Gap of a frustration-free condensate with 4 modes

N bosons with annihilators a, b, c, d have the Hamiltonian H/N, where H = B₁†B₁ + B₂†B₂ + B₃†B₃ + B₄†B₄ + B₅†B₅ + B₆†B₆ + B₇†B₇ and
B₁ = a² − d²
B₂ = 4ac − b²
B₃ = ac − d²
B₄ = 4ad − b²
B₅ = b² − 2bc
B₆ = bd − 2c²
B₇ = bd − 2cd
Bound the least nonzero level Δ as N → ∞.

All bounds are rounded outwards (lower ones down, upper ones up). The percentage width comes from the printed bounds.

H is a sum of positive terms hᵢⱼ, one for each pair of particles. On monomials in the creation operators it acts by differentiation, and is an integer matrix. Two particles: H = [[2,0,0,0,0,−2], [0,17,0,−8,0,−2], [0,0,16,−8,0,0], [0,−4,−4,6,−2,0], [0,0,0,−4,4,0], [−2,−1,0,0,0,4]] on a²,ac,ad,b²,bc,d²; H = [[2,−4,−2], [−2,8,0], [−2,0,4]] on bd,c²,cd; and H = 0 on any other pair. So a pair term has norm at most 21.027.

Upper bounds. A condensate φ on which every B vanishes has zero energy. Move one boson to an eigenvector of the weighted sum of ∇B∇Bᵀ/|φ|². That state is an eigenstate of H/N up to an error of order 1/√N, so each nonzero eigenvalue x is at least Δ. For example, by amplitudes a:b:c:d,
1:2:1:1 has [[37,−32,17,10], [−32,38,−30,−14], [17,−30,53,−10], [10,−14,−10,28]]/7, x(49x³ − 1092x² + 6356x − 8604) = 0, so Δ ≤ 1.950.

Lower bounds. H² sums products of pair terms that coincide (≥ 0), share one particle (T) or are disjoint (R ≥ 0). If T + tR ≥ κH for n particles and some fixed t, averaging over the n-subsets of N particles gives T + tR(n − 3)/(N − 3) ≥ κH(N − 2)/(n − 2). For large N the left side is at most H², so Δ ≥ κ/(n − 2).

Lower bounds on Δ as n grows. Knabe's version uses only the n-particle gap ε and the pair term's norm, and the other columns are κ/(n − 2):
n | largest matrix | gap ε of H ≥ | Knabe (ε − 21.027)/(n − 2) | t = 0 | t = 1 | t = 100 | seconds
3 | 20 | 1.143 | none | fails (≈ −9.3) | fails (≈ −9.3) | fails (≈ −9.3) | 0.02
4 | 35 | 3.116 | none | fails (≈ −4.6) | fails (≈ −3.2) | 1.00 | 0.03
5 | 56 | 5.584 | none | fails (≈ −2.5) | fails (≈ −1.1) | 1.849 | 0.03
7 | 120 | 10.2 | none | fails (≈ −0.85) | 0.463 | 1.912 | 0.06
10 | 286 | 16.33 | none | fails (≈ −0.018) | 1.14 | 1.930 | 0.3

So 1.930 ≤ Δ ≤ 1.950, a width of 1.0% of the upper bound. A worst state (uncertified) at n = 10, t = 100 has mean composition 18:52:14:16%, against 14.3:57.1:14.3:14.3% for the best condensate above.